Pairing of 13 active electrons in Hückel levels of a truncated icosahedron: quasi-spin bounds

Above a frozen core, the model keeps four levels (h_u, t_1u, t_1g, h_g) at ε = 0, 0.76, 1, 1.92 (in model units), with room for 5, 3, 3, 5 time-reversed pairs. Of the 13 electrons, one in h_u stays unpaired (seniority 1), and its fixed energy 0 is left out. With p_j pairs in level j, and S₊ = Σ S_j₊ creating a pair in any state,
H = 1.52 p₂ + 2 p₃ + 3.84 p₄ − G S₊S₋, G = 0.2.
Bound the lowest energy E in this sector.

Bounds are rounded outwards (lower ones down, upper ones up), and the terms that go into them to the safe side. Gaps come from the printed numbers, unless stated otherwise.

Blocking leaves Ω = 4, 3, 3, 5 places for 6 pairs. The levels are quasi-spins 2, 3/2, 3/2, 5/2, with S_j₊S_j₋ = p_j(Ω_j − p_j + 1). The Fermi sea p = (4, 2, 0, 0) gives E ≤ 3.04 − 0.2·(4·1 + 2·2) = 1.44. The total quasi-spin is ≤ 15/2, so its Casimir gives S₊S₋ ≤ 6·10 = 60 and E ≥ 3.04 − 0.2·60 = −8.96. The state φ that attains 60 fills each level to 2/5, and has energy (2/5)·29.76 − 12 ≤ −0.09.

Pair vibrations (RPA). Close the lowest level, with four pairs and energy 0. Let b = S_j₋/√Ω_j above and S_j₊/√Ω_j below. Then b†b is at most the number of excitations and [b, b†] ≤ 1, so Bogoliubov's sum of squares for true bosons, if stable, still bounds H from below. Give the bosons the coupling 0.07, and bound the other 0.13 of G by the Casimir. The modes solve
4/z + 3/(1.52 − z) + 3/(2 − z) + 5/(3.84 − z) = 1/0.07.
At z = 0.975 the left side is at most 4.103 + 5.505 + 2.927 + 1.746 < 1/0.07, so this chemical potential is stable, and the root below that is ≤ 0.515. Its shift from the closed level gives the zero-point energy, and the two extra pairs count at the chemical potential, so E ≥ 0 + 2·0.975 − (0.515 − 0) − 0.13·60 ≥ −6.37.

Cauchy–Schwarz. With weights w = 0.31, 0.21, 0.21, 0.27 of sum 1, S₊S₋ ≤ Σ S_j₊S_j₋/w_j, so H ≥ Σ f_j(p_j) with convex f_j:
f₁ = −(0.2/0.31) p(5 − p), increments −2.58, −1.29, 0, 1.29
f₂ = 1.52 p − (0.2/0.21) p(4 − p), increments −1.34, 0.57, 2.47
f₃ = 2 p − (0.2/0.21) p(4 − p), increments −0.86, 1.05, 2.95
f₄ = 3.84 p − (0.2/0.27) p(6 − p), increments 0.14, 1.62, 3.10, 4.58, 6.06
The 6 smallest increments end at 0.14 (next: 0.57) and give p = (3, 1, 1, 1), so E ≥ −3.871 − 1.338 − 0.858 + 0.136 ≥ −5.94.

Two-level pieces. Write H as a sum of three pieces, each with one step of the spectrum and a share of G, so that E is at least the sum of their minima. With q pairs above level k, a piece is tridiagonal in q, for two quasi-spins that Perron–Frobenius makes maximal.
k | piece | quasi-spins | q | lowest ≥
1 | 1.52 q − 0.086 S₊S₋ | 2, 11/2 | 2 to 6 | 0.141
2 | 0.48 q − 0.032 S₊S₋ | 7/2, 4 | 0 to 6 | −0.849
3 | 1.84 q − 0.082 S₊S₋ | 5, 5/2 | 0 to 5 | −3.090
Piece 1 has diagonal (0.976, 1.722, 2.812, 4.246, 6.024) and off-diagonal −0.086·(√108, √192, √210, 12). Shifted by −0.141, its pivots are 0.835, 0.624, 0.397, 0.190, 0.28 > 0.
Piece 2 has diagonal (−0.384, −0.256, 0, 0.384, 0.896, 1.536, 2.304) and off-diagonal −0.032·(√96, √210, √288, √300, √240, √126). Shifted by 0.849, its pivots are 0.465, 0.382, 0.285, 0.200, 0.208, 1.21, 3.0 > 0.
Piece 3 has diagonal (−2.46, −1.03, 0.728, 2.814, 5.228, 7.97) and off-diagonal −0.082·(√150, √240, √252, √192, √90). Shifted by 3.090, its pivots are 0.630, 0.459, 0.303, 0.303, 4.06, 11 > 0.
Summing all three, E ≥ −3.80.

Barta. No off-diagonal element of H is positive, so E is at least the least local energy Hψ/ψ of any ψ > 0. With the amplitude Π x_j^p_j on each placement of the 6 pairs, Hψ/ψ = Σ 2ε_j p_j − G[6 + (Σ p_j/x_j)(Σ (Ω_j − p_j) x_j)]. For x = 1, 0.598, 0.483, 0.326, the five lowest of the 59 fillings p and the highest are
(4, 0, 2, 0): 4 − 0.2·(6 + 8.141·3.907) ≥ −3.57
(4, 2, 0, 0): 3.04 − 0.2·(6 + 7.345·3.677) ≥ −3.57
(4, 1, 1, 0): 3.52 − 0.2·(6 + 7.743·3.792) ≥ −3.56
(0, 0, 3, 3): 17.52 − 0.2·(6 + 15.414·6.446) ≥ −3.56
(0, 0, 1, 5): 21.2 − 0.2·(6 + 17.408·6.76) ≥ −3.54
(3, 0, 0, 3): 11.52 − 0.2·(6 + 12.203·4.895) ≥ −1.63
So E ≥ −3.57.

The projected BCS state (S₁₊ + 0.57 S₂₊ + 0.47 S₃₊ + 0.27 S₄₊)⁶|blocked⟩/6! has a squared norm of about 7.33, the t⁶ coefficient of (1 + t)⁴ (1 + 0.3249 t)³ (1 + 0.2209 t)³ (1 + 0.0729 t)⁵. It has ⟨p⟩ ≈ 2.93, 1.34, 1.04, 0.698 and, from unrounded values, Σ 2ε_j⟨p_j⟩ ≤ 6.78191 and ⟨S₊S₋⟩ ≥ 48.00398, so E ≤ 6.78191 − 0.2·48.00398 ≤ −2.8188. Barta's least and greatest local energies Hψ/ψ for a converged ψ > 0 (59 components, 7 ms) give −2.8263 ≤ E ≤ −2.8262, with ⟨p⟩ ≈ 2.93, 1.34, 1.05, 0.683. That upper bound is a gain of 4.2662 on the sea, of which this projected state misses 0.17%.

The column G = 0.2 gives the gap from each lower bound above to −2.8262, as a share of that gain. The other two use their own gains, and retuned, unrounded bounds.
method | G = 0.05 | G = 0.2 | G = 0.8 | time
Casimir | 1198% | 144% | 24% | <1 ms
bosons | 114% | 83% | 17% | 60 ms
Cauchy–Schwarz | 303% | 73% | 39% | 30 ms
two-level pieces | 289% | 23% | 0.89% | 20 ms
Barta | 134% | 17% | 0.87% | 20 ms